# Onsager's bound, improved by the squares of the random-phase approximation: 5 electrons in 4 orbitals of the aminomethyl radical

The aminomethyl radical (CH₄N, SMILES [CH2]N). Bond lengths in Å: C–N 1.39. We keep 5 electrons in 4 localized ROHF/cc-pVDZ orbitals of the doublet, and freeze the other 12. Filled in the mean field: 1 = σ(C–N), 2 = π(C–N). Half filled: 3 = π*(C–N). Empty: 4 = σ*(C–N).

H = Σ h_pq E_pq + ½ Σ (pq|rs) (E_pq E_rs − δ_qr E_ps), where E_pq = a†_p↑ a_q↑ + a†_p↓ a_q↓. It is defined by these rounded integrals, in millihartree, with h_pq = h_qp and (pq|rs) = (qp|rs) = (rs|pq). Any others are zero.
h11 = −3158, h22 = −2464, h33 = −1856, h44 = −1969, h12 = −12, h13 = 24, h14 = 203, h23 = 82, h24 = −42, h34 = −41
(11|11) = 779, (11|22) = 558, (11|33) = 447, (11|44) = 684, (22|22) = 599, (22|33) = 375, (22|44) = 516, (33|33) = 509, (33|44) = 477, (44|44) = 670
(12|12) = 66, (13|13) = 17, (14|14) = 157, (23|23) = 73, (24|24) = 34, (34|34) = 31
(11|12) = 14, (11|13) = −16, (11|14) = −67, (11|23) = −26, (11|24) = 25, (11|34) = 7, (22|12) = −29, (22|13) = 12, (22|14) = −99, (22|23) = −92, (22|24) = −8, (22|34) = 22, (33|12) = 27, (33|14) = 60, (33|23) = 62, (33|24) = 28, (44|12) = 27, (44|13) = −13, (44|14) = −23, (44|23) = −5, (44|24) = 19, (44|34) = 6
(12|14) = 28, (12|23) = 32, (12|24) = −10, (12|34) = 23, (13|14) = −4, (13|23) = −1, (13|24) = 10, (13|34) = 15, (14|23) = 72, (14|24) = 28, (14|34) = −15, (23|24) = 22, (23|34) = −2, (24|34) = −2

Proved bounds are rounded outwards, the gaps between them come from the printed numbers, and a number after “at most” is rounded up. Means, estimates and other approximate numbers below are rounded one at a time, so a list of them can miss its exact total in the last digit, and one that shows as zero may just be small. The bounds and gains that are used to compare choices come from unrounded coefficients, so a proof with rounded ones can differ from them. Choices that are combined are tuned again together, so their gains do not simply add.

The aim is to bound the lowest energy E of 5 electrons from below, by writing H as nonnegative operators plus a one-electron operator. Write E12 for E_pq with p = 1 and q = 2, n1 = E11, T12 = E12 + E21 and |A|² = A†A.

## The repulsion as a sum of squares

Measure the densities from their mean-field values: δn1 = n1 − 2, δn2 = n2 − 2, δn3 = n3 − 1 and δn4 = n4. Let X_pq be δn_p for p = q and T_pq for p < q, and W = ½ Σ (pq|rs) X_pq X_rs, summed over p ≤ q and r ≤ s. Then H − W = Σ h_pq E_pq + J − S. Here J is the mean field's Hartree potential less its Hartree energy, and S = ½ Σ (pr|rq) E_pq is the self-interaction:
J = −6886.5 + 3121 n1 + 2689 n2 + 2153 n3 + 2877 n4 − 3 T12 − 8 T13 − 272 T14 − 174 T23 + 62 T24 + 58 T34
S = 509.5 n1 + 386 n2 + 315 n3 + 446 n4 + 6 T12 + 0.5 T13 − 42.5 T14 − 16 T23 + 18.5 T24 + 12 T34

Completing the square in each X in turn (a Cholesky factorization) writes W as a sum of squares of Hermitian operators, whose weights are all positive: δn1 390, δn2 100, δn3 119, δn4 20, T12 26, T13 6.6, T14 42, T23 0.90, T24 1.2, T34 2.6. Dropping W, as Onsager did, leaves
H ≥ −6886.5 − 546.5 n1 − 161 n2 − 18 n3 + 462 n4 − 21 T12 + 15.5 T13 − 26.5 T14 − 76 T23 + 1.5 T24 + 5 T34
A one-electron operator is least when the lowest eigenvectors of its matrix are filled with two electrons each. Its eigenvalues, rounded down, are −548.6, −193.4, 15.7 and 462.7, so E ≥ −6886.5 − 2·548.6 − 2·193.4 + 15.7 = −8354.8. Here and below, weights and slacks are shown rounded, but the weights' signs and the bounds on the eigenvalues were checked in exact arithmetic.

## A trial state

H is small enough to diagonalize numerically, so we use the ground state and its energy to choose a short trial state, allowing up to seven configurations and 26 determinants in all. For an upper bound, mix these configurations, where |22↑0⟩ means a†_1↑ a†_1↓ a†_2↑ a†_2↓ a†_3↑ acting on the vacuum, and so on:
φ1 = |22↑0⟩
φ2 = |02↑2⟩
φ3 = |↑↑2↓⟩ − |↓↑2↑⟩
φ4 = |↑↓↑2⟩ − |↓↑↑2⟩
φ5 = |20↑2⟩
φ6 = |202↑⟩
φ7 = |2↑20⟩
The determinant |22↑0⟩ has the energy −2·3158 − 2·2464 − 1856 + 779 + 599 + 4·558 + 2·447 + 2·375 − 2·66 − 17 − 73 = −8068. By the Slater–Condon rules, the lower triangle of ⟨φi|H + 8068|φj⟩ is
φ1: 0
φ2: 157, 2211
φ3: 134, 121, 3232
φ4: −56, 25, −24, 3710
φ5: 34, 66, −33, 111, 1629
φ6: −22, 0, 28, 26, 17, 1247
φ7: 0, 0, −294, −15, 2, 38, 345
Take ψ = 100 φ1 − 7 φ2 − 4 φ3 + 2 φ4 − 2 φ5 + 2 φ6 − 4 φ7. Then ⟨ψ|H + 8068|ψ⟩ = −183113 and ⟨ψ|ψ⟩ = 10113, so E ≤ −8068 − 183113/10113 ≤ −8086.1.

## Where the slack is

Dropping W treats every X as if it could stay at zero. But in |22↑0⟩ a transition density T_ia, from an orbital i to an emptier orbital a, has ⟨T_ia²⟩ = n_i − n_a, so the loss should be near ½ Σ (n_i − n_a)(ia|ia) = 0.5·17 + 157 + 0.5·73 + 34 + 0.5·31 = 251.5. The bounds are in fact about 268.7 apart, of which ⟨W⟩ in ψ is 223.3, and 45.4 is the one-electron operator's mean in ψ above its minimum.

## Squares that nearly vanish on the ground state

The de-excitation E_ia gives zero on the mean-field state, so a square built around it wastes little. With a little T_ia added, w E_ia + c T_ia = (w + c) E_ia + c E_ai has the form of an annihilation operator of the random-phase approximation. For any C = Σ c_pq X_pq and w > 0,
|w E_ia + C|²/w = w E_ai E_ia + ½ (T_ia C + C T_ia) + C²/w + ½ [E_ai − E_ia, C].
The two middle terms come out of W. The commutator is a one-electron operator, by [E_pq, E_rs] = δ_qr E_ps − δ_ps E_rq. The first term has to be paid for by the gap between the two orbitals' levels, which are the coefficients of n_i and n_a in the bound on H above. The operator E_ai E_ia is at most 2, and vanishes if a is empty or i is full, so for any split w = u + v with u, v ≥ 0,
2u (2 − n_i) + 2v n_a − w E_ai E_ia ≥ 0.
Subtracting this from H raises level i by 2u and lowers level a by 2v. For an estimate take C = c T_ia alone. It uses up the term ½ K T_ia² of W, where K = (ia|ia), when c + c²/w = K/2, and its commutator c (n_a − n_i) then gains c for each electron that i has more than a. The levels meet when 2w + 2c reaches their gap Δ, which gives c = KΔ/(2K + 2Δ).

| excitation i → a | K | Δ | c | w | estimated gain |
| --- | --- | --- | --- | --- | --- |
| 1 → 3 | 17 | 528.5 | 8 | 256 | 8 |
| 1 → 4 | 157 | 1008.5 | 68 | 436 | 136 |
| 2 → 3 | 73 | 143 | 24.2 | 47 | 24 |
| 2 → 4 | 34 | 623 | 16.1 | 295 | 32 |
| 3 → 4 | 31 | 480 | 15 | 225 | 15 |

Excitations that share an orbital have to share its distance from the Fermi level, so begin with the best set that share none, leaving out any that gains under a tenth as much as the largest. That is 1 → 4 and 2 → 3, for an estimated gain of 160. Once T_ia² is used up, W can stay positive only if its other terms with T_ia go too. So each further X_pq enters C with about (ia|pq)/(1 + 2c/w), less whatever any other squares already take of that coupling. Since all the levels have to fit around one Fermi level, we take w and its split into u and v from a numerical optimization of every coefficient, and then tune them to suit this rule for C.

For 1 → 4 take u = 200 and v = 180:
800 − 400 n1 + 360 n4 − 380 E41E14 ≥ 0
|380 E14 + C14|²/380 ≥ 0, with C14 = 66.6 T14 − 49 δn1 − 70 δn2 + 42 δn3 − 17 δn4 + 20 T12 − 3 T13 + 50.4 T23 + 20 T24 − 11 T34
½ [E41 − E14, C14] = −66.6 n1 + 66.6 n4 − 10 T12 + 5.5 T13 − 16 T14 + 10 T24 − 1.5 T34

For 2 → 3 take u = 24 and v = 0:
96 − 48 n2 − 24 E32E23 ≥ 0
|24 E23 + C23|²/24 ≥ 0, with C23 = 17.2 T23 − 5 δn1 − 30 δn2 + 21 δn3 + 11 T12 + 1.6 T14 + 7 T24
½ [E32 − E23, C23] = −17.2 n2 + 17.2 n3 + 5.5 T13 − 25.5 T23 + 3.5 T34

Subtract all these nonnegative operators from H. An exact Cholesky factorization confirms that what remains of W is still a sum of squares. Its terms in the T_ia² are roughly
8.5 T13² + 0.12 T14² + 0.29 T23² + 14 T24² + 15 T34²
Dropping it leaves
H ≥ −7782.5 − 79.9 n1 − 95.8 n2 − 35.2 n3 + 35.4 n4 − 11 T12 + 4.5 T13 − 10.5 T14 − 50.5 T23 − 8.5 T24 + 3 T34
Its eigenvalues, rounded down, are −126, −80.8, −6.2 and 37.3, so E ≥ −7782.5 − 2·126 − 2·80.8 − 6.2 = −8202.3.

The lower bound is at most 116.2 below the upper bound. Evaluating each nonnegative part in ψ shows where that slack lies.

| part | slack |
| --- | --- |
| the bound on E41E14 | 4.7 |
| the square for 1 → 4 | 7.7 |
| the bound on E32E23 | 0.2 |
| the square for 2 → 3 | 19.0 |
| what remains of W | 53.1 |
| the one-electron part | 31.5 |

## What to add next

- A square for another excitation takes its exchange integral out of W, but competes for the same gaps.
- The bound on E_ai E_ia is loose when both electrons have moved from i to a. Squares of pair operators can put that slack to use. A plain square leaves a loss of K − 2c = K²/(K + Δ), which is roughly twice the pair's true correlation energy, so they should win back about half of that.
- Any sum q of the δn is an integer, so q(q + 1) ≥ 0 and q(q − 1) ≥ 0. Subtracting a multiple of the first spends some of W to lower those orbitals' levels, and of the second to raise them, which can leave more room for u and v.
- A leftover term in T_ia lets the one-electron part mix i and a without paying any repulsion. Centring the squares on another density adds that density's potential, which can cancel the term.

With every coefficient optimized numerically, the inequalities used so far would give about −8198.8. The table has a selection of candidates. The last column is how much each candidate would add to that, optimized in the same way (computed, not proved).

| candidate | evidence | gain |
| --- | --- | --- |
| a square for 1 → 3 | what remains of W's T13² term is 8 in ψ, and level 3 is now 45 above level 1 | 7.3 |
| a square for 2 → 4 | what remains of W's T24² term is 26 in ψ, and level 4 is now 131 above level 2 | 21.9 |
| a square for 3 → 4 | what remains of W's T34² term is 15 in ψ, and level 4 is now 71 above level 3 | 10.9 |
| pair squares for 1 → 4 | ½ K²/(K + Δ) ≈ 10.6 | 9.8 |
| a downward shift of levels 1 and 4 | now at −80 and 35 | 0.0 |
| an upward shift of levels 1 and 4 | now at −80 and 35 | 0.0 |
| a downward shift of level 3 | now at −35 | 0.0 |
| an upward shift of level 3 | now at −35 | 4.9 |
| new centres | T23 has the coefficient −51, and level 3 is now 61 above level 2 | 32.5 |

Go through the best candidates in order of gain, keeping each that still adds enough to those already kept, up to three now and two more in a second and last round. What counts as enough is set afresh in each round, from its best gain and the distance to the upper bound. Take new centres, a square for 2 → 4 and a square for 3 → 4, for a bound of about −8134.8.

After that the others would add: a square for 1 → 3, 3.0; pair squares for 1 → 4, 9.6; a downward shift of levels 1 and 4, 0.0; an upward shift of levels 1 and 4, 0.0; a downward shift of level 3, 0.0; an upward shift of level 3, 1.6.

Take pair squares for 1 → 4 as well, for a bound of about −8125.2.

## The improved proof

Start again from Onsager's form of H, with new weights and with operators D in place of the C. The weights are found as before, and the D follow the same rule as the C. With that rule and the rounding, the proof can fall short of the optimized bound.

With the pair operator P_p = a_p↓ a_p↑, the bound on E_ai E_ia still holds after subtracting 2u |P_i†|² + 2v |P_a|². Put in their place 2u |P_i† + t P_a†|² + 2v |P_a + t P_i|², which nearly vanish if −t is near the amplitude for moving the pair from i to a. Since 2 (P_a†P_i + P_i†P_a) = T_ia² − 2 E_ai E_ia + n_a − n_i, 2|P_i|² ≤ n_i and 2|P_a†|² ≤ 2 − n_a, that gives
2u (2 − n_i) + 2v n_a + ½ s (T_ia² + n_a − n_i) + u t² (2 − n_a) + v t² n_i − w E_ai E_ia ≥ 0,
where s = 2 (u + v) t and w = u + v + s. We round u t² and v t² up.

For 1 → 4 take u = 239, v = 70 and s = 56, so that t ≈ 0.09:
960 − 505.4 n1 + 166 n4 + 28 T14² − 365 E41E14 ≥ 0
|365 E14 + D14|²/365 ≥ 0, with D14 = 44.4 T14 − 54 δn1 − 74 δn2 + 44 δn3 − 19 δn4 + 22 T12 − 3 T13 + 50.6 T23 + 18.3 T24 − 11.2 T34
½ [E41 − E14, D14] = −44.4 n1 + 44.4 n4 − 9.15 T12 + 5.6 T13 − 17.5 T14 + 11 T24 − 1.5 T34

For 2 → 3 take u = 75 and v = 0:
300 − 150 n2 − 75 E32E23 ≥ 0
|75 E23 + D23|²/75 ≥ 0, with D23 = 22.1 T23 − 10 δn1 − 45 δn2 + 29 δn3 − 2 δn4 + 18 T12 − T13 + 5.2 T14 + 4.2 T24 + 0.5 T34
½ [E32 − E23, D23] = −22.1 n2 + 22.1 n3 + 0.5 T12 + 9 T13 − 37 T23 − 0.25 T24 + 2.1 T34

For 2 → 4 take u = 0 and v = 66:
132 n4 − 66 E42E24 ≥ 0
|66 E24 + D24|²/66 ≥ 0, with D24 = 13.1 T24 + 23 δn1 + 3 δn2 + 15 δn3 + 15 δn4 − 10 T12 + 8 T13 + 3.3 T14 + 7.3 T23 − 0.5 T34
½ [E42 − E24, D24] = −13.1 n2 + 13.1 n4 − 1.65 T12 − 5 T14 + 0.25 T23 − 6 T24 + 3.65 T34

For 3 → 4 take u = 0 and v = 43:
86 n4 − 43 E43E34 ≥ 0
|43 E34 + D34|²/43 ≥ 0, with D34 = 11.8 T34 + 3 δn1 + 12 δn2 + 2 δn3 + 3 δn4 + 15 T12 + 10 T13 − 0.7 T14 + 0.3 T23 − 0.2 T24
½ [E43 − E34, D34] = −11.8 n3 + 11.8 n4 + 0.35 T13 + 5 T14 + 0.1 T23 + 0.15 T24 − 0.5 T34

To recentre, replace each X by X − x in the D and in what remains of W, and each E_ia in its square by E_ia − x_ia/2. These squares stay nonnegative, and the commutators don't change. The x are tuned numerically along with the weights, and x_ia tends to have the opposite sign to the leftover coefficient of T_ia:
−0.02 for δn1, −0.06 for δn2, 0.12 for δn3, 0.02 for T12, −0.08 for T14, 0.26 for T23, −0.04 for T24, −0.02 for T34
The old squares minus the new ones is linear in the X, and joins the one-electron part. It is Σ (pq|rs) x_pq (X_rs − ½ x_rs) + ½ Σ (w − 2s) x_ia (T_ia − ½ x_ia). That comes to
−14.7394 + 2.32 n1 − 18.8 n2 + 40.38 n3 + 12.8 n4 + 12.04 T12 − 1.04 T13 + 10.26 T14 + 36.25 T23 + 3.98 T24 − 1.29 T34

Subtract all these nonnegative operators from H. An exact Cholesky factorization confirms that what remains of W is still a sum of squares. Its terms in the T_ia² are roughly
5.2 T13² + 0.16 T14² + 0.064 T23² + 0.15 T24² + 0.11 T34²
Dropping it leaves
H ≥ −8161.2394 + 5.62 n1 + 5.4 n2 + 12.08 n3 + 21.5 n4 + 1.34 T12 − 0.49 T13 + 1.26 T14 − 3.1 T23 + 0.58 T24 − 0.04 T34
Its eigenvalues, rounded down, are 3.5, 5.9, 13.3 and 21.6, so E ≥ −8161.2394 + 2·3.5 + 2·5.9 + 13.3 = −8129.1394.

The lower bound is at most 43.1 below the upper bound. Evaluating each nonnegative part in ψ shows where that slack lies.

| part | slack |
| --- | --- |
| the bound on E41E14 | 0.9 |
| the square for 1 → 4 | 3.4 |
| the bound on E32E23 | 0.6 |
| the square for 2 → 3 | 12.3 |
| the bound on E42E24 | 1.8 |
| the square for 2 → 4 | 6.6 |
| the bound on E43E34 | 1.1 |
| the square for 3 → 4 | 5.7 |
| what remains of W | 8.6 |
| the one-electron part | 2.0 |
| rounding of the total and of the rows above | 0.1 |

## Result

So, rounding outwards, −8129.2 ≤ E ≤ −8086.1 is proved for this Hamiltonian. The window is 43.1 millihartree wide, against the 18.1 by which the upper bound lies below the mean-field determinant. Diagonalizing in floating point gives E ≈ −8087.0, which isn't part of the proof.